The best shape of cluster for the Hubbard model on the Union Jack lattice at n = 11/8

Spin-½ electrons move on an infinite two-dimensional lattice with sites A and B in each cell. Each cell's bonds, with the far end's cell offset in brackets, are of two types:
  α (half-diagonals): A–B, B–A(1,0), B–A(0,1), B–A(1,1), with t = 1
  β (sides): A–A(1,0), A–A(0,1), with t = 0.5
Coordination numbers are 8 for A, and 4 for B.

  H = −Σ_bonds t T_ij + Σ_sites U d_i,

with T_ij = Σ_σ (c†_iσ c_jσ + h.c.), n_i = n_i↑ + n_i↓ and d_i = n_i↑ n_i↓. Here U = 5. There are n = 11/8 electrons per site, or 11/4 per cell, and e is the ground-state energy per site.

Which of these clusters of six sites gives the highest lower bound on e? Sites are named by position, so B10 is site B of cell (1,0).
  (a) A00 A01 B02 A11 A12 A22
  (b) A00 A01 B01 A11 A20 A21
  (c) A00 A01 B01 A10 A11 B11
  (d) A01 B01 B10 A11 A21 A22
  (e) B00 A01 B01 B10 A11 B11
  (f) A00 B00 A01 A02 A10 A11
  (g) A00 B00 A01 B01 A02 A11
  (h) B00 A01 B01 A10 B10 A11
  (i) A00 B00 A01 B01 A10 A11

Bounds are rounded outwards (lower ones down, upper ones up). Gaps come from the printed numbers.

Averaging a ground state over the lattice's symmetries keeps its energy and gives equivalent terms equal means. So if a cluster operator h has the same total coefficient, for each type of term, as one cell of H − μ Σ n_i, then 2e − 2.75μ = ⟨h⟩, which is at least the lowest level λ of h over all sectors of particle number and Sᶻ. Each bound has its own best μ, and a cluster's means refer to a mixture of the lowest states of h with the right density. A cell has four α bonds and two β bonds, so with the sites numbered as listed, equal weights are:
cluster | bonds | shape | weight of a bond (α, β) | of a site (A, B)
(a) | α 35, β 12 24 45 56 | tree | 4, 1/2 | 1/5, 1
(b) | α 23 34, β 12 24 46 56 | triangle, three dangling sites | 2, 1/2 | 1/5, 1
(c) | α 23 35 56, β 12 14 25 45 | triangle, 4-ring, one dangling site | 4/3, 1/2 | 1/4, 1/2
(d) | α 12 24 34 35, β 14 45 56 | two triangles, one dangling site | 1, 2/3 | 1/4, 1/2
(e) | α 12 15 23 35 45 56, β 25 | two triangles, two dangling sites | 2/3, 2 | 1/2, 1/4
(f) | α 12 23 25 26, β 13 15 34 36 56 | four triangles, one dangling site | 1, 2/5 | 1/5, 1
(g) | α 12 23 26 34 45 46, β 13 35 36 | four triangles | 2/3, 2/3 | 1/4, 1/2
(h) | α 12 14 16 23 36 45 56, β 26 46 | four triangles | 4/7, 1 | 1/3, 1/3
(i) | α 12 23 25 26 34 46, β 13 15 36 56 | five triangles | 2/3, 1/2 | 1/4, 1/2

Upper bounds come from trial states. Uncorrelated sites, filled at random so as to minimize just the on-site terms, have energy 1.875. A Hartree–Fock state (local spins up to 0.25, a net spin of 0.17 per site) gives e ≤ 0.9430. Separate strips holding 7/9 of the bonds, in matrix-product states of bond dimension 120, give e ≤ 0.9263. A gap is the distance from a lower bound to 0.9263, relative to the energy 1.875 − 0.9263 = 0.9487 gained over the uncorrelated sites.

Each bound is at its best μ. N lists the particle numbers in one optimal mixture, with uncertified probabilities.
cluster | equal weights | optimized weights | gap | N | seconds
(a) | −1.7339 | −0.7503 | 177% | 7 (0.07), 8 (0.76), 9 (0.17) | 0.7
(b) | −0.5419 | 0.2192 | 75% | 7 (0.34), 8 (0.43), 9 (0.23) | 1
(c) | −0.4823 | 0.2516 | 71% | 6 (0.010), 8 (0.823), 9 (0.166), others (0.001) | 2
(d) | −0.0177 | 0.2981 | 66% | 7 (0.02), 8 (0.66), 9 (0.32) | 0.8
(e) | 0.2111 | 0.3887 | 57% | 8 (0.70), 9 (0.30) | 0.3
(f) | 0.2770 | 0.3953 | 56% | 7 (0.03), 8 (0.54), 9 (0.43) | 0.5
(g) | 0.3666 | 0.4625 | 49% | 8 (0.86), 9 (0.14) | 0.5
(h) | 0.4457 | 0.4903 | 46% | 8 (0.75), 9 (0.25) | 0.3
(i) | 0.3932 | 0.5022 | 45% | 8 (0.88), 9 (0.12) | 0.4

Cluster (i) is best after optimization, while with equal weights (h) is best. Here a cluster with more bonds always gives the better optimized bound. Reweighting helps (a) most, by 0.9836.

The weights of (a), at μ = 7.28, round to
  h = −4 T_35 − 0.05 T_24 − 0.5 T_45 − 0.45 T_56 + 0.02 d_2 + 0.13 d_4 + 4.81 d_5 + 0.04 d_6 + 5 d_3 − 0.04 n_2 − 0.15 n_4 − 7.05 n_5 − 0.04 n_6 − 7.28 n_3.
With 0, 1, 2, … electrons the lowest levels are about 0.00, −11.19, −20.30, −21.01, −21.37, −21.45, −21.520, −21.521, −21.521, −21.521, −21.509, −20.98, −19.12. The proved minimum gives e ≥ [−21.5209 + 7.28 × 2.75]/2 ≥ −0.7505. A separate certificate, not shown, has less rounded coefficients, and its own minimum over all particle numbers gives −0.7503.

The weights of (h), at μ = 6, round to
  h = −1.42(T_12 + T_14)/2 − 1.12 T_16 − 0.66(T_23 + T_45)/2 − 0.8(T_36 + T_56)/2 − (T_26 + T_46)/2 + 2.69(d_2 + d_4)/2 + 2.31 d_6 + 3.47 d_1 + 1.53(d_3 + d_5)/2 − 3.16(n_2 + n_4)/2 − 2.84 n_6 − 4.13 n_1 − 1.87(n_3 + n_5)/2.
The levels are about 0.00, −5.23, −9.44, −11.09, −12.56, −13.82, −14.77, −15.26, −15.520, −15.518, −15.32, −14.83, −14.00. The proved minimum gives e ≥ [−15.5197 + 6 × 2.75]/2 ≥ 0.4901. A separate certificate with less rounded coefficients gives 0.4903.

For (i), at μ = 5.9, h is the sum over rows of the coefficient times the average of the operators.
operators | equal share | mean at equal shares (uncertified) | optimized coefficient, rounded
T_ij on α bonds, total −4:
  T_12, T_25 | 1/3 | 0.56 | −1.49
  T_23, T_26 | 1/3 | 0.85 | −1.88
  T_34, T_46 | 1/3 | 0.83 | −0.63
T_ij on β bonds, total −1:
  T_13, T_56 | 1/2 | 0.46 | −0.39
  T_15 | 1/4 | 0.57 | −0.16
  T_36 | 1/4 | −0.21 | −0.45
d_i on A, total 5:
  d_1, d_5 | 1/2 | 0.31 | 1.44
  d_3, d_6 | 1/2 | 0.33 | 3.56
d_i on B, total 5:
  d_2 | 1/2 | 0.42 | 4.45
  d_4 | 1/2 | 0.58 | 0.55
n_i on A, total −5.9:
  n_1, n_5 | 1/2 | 1.29 | −1.85
  n_3, n_6 | 1/2 | 1.28 | −4.05
n_i on B, total −5.9:
  n_2 | 1/2 | 1.37 | −5.37
  n_4 | 1/2 | 1.56 | −0.53
The levels are about 0.00, −6.11, −10.15, −11.71, −13.18, −14.08, −14.80, −15.15, −15.224, −15.221, −15.05, −14.53, −13.60. The proved minimum gives e ≥ [−15.2238 + 5.9 × 2.75]/2 = 0.5006. A separate certificate with less rounded coefficients gives 0.5022. Equal weights let ⟨T_15⟩ exceed ⟨T_36⟩ by 0.78, and the optimum brings both to about 0.27.

The gap 0.4241 of (i) splits among the terms of H by the difference of their uncertified means:
term | coefficient per site | mean in the bound | in the best trial state | part of the gap
T_ij on α bonds | −2 | 0.69957 | 0.53227 | 0.3346
T_ij on β bonds | −0.5 | 0.26852 | 0.03512 | 0.1167
d_i on A | 2.5 | 0.34405 | 0.35909 | 0.0376
d_i on B | 2.5 | 0.47019 | 0.44423 | −0.0649
These approximate parts add up to 0.4240.

Two shapes can share H, each adding its own λ. Pairing (i) with (a), (b), (c), (d), (e), (f), (g) or (h) gains nothing at this precision.

Result: 0.5022 ≤ e ≤ 0.9263, a gap of 45%. The lower bound comes from the separate certificate for cluster (i). The best mean-field energy found, 0.9430, is too high by 0.0167 to 0.4408.

With U set to zero, the optimized bounds become (a) −2.9926, (b) −1.9261, (c) −1.8811, (d) −1.8869, (e) −1.7891, (f) −1.8116, (g) −1.6673, (h) −1.6279 and (i) −1.6643, so now (h) is best.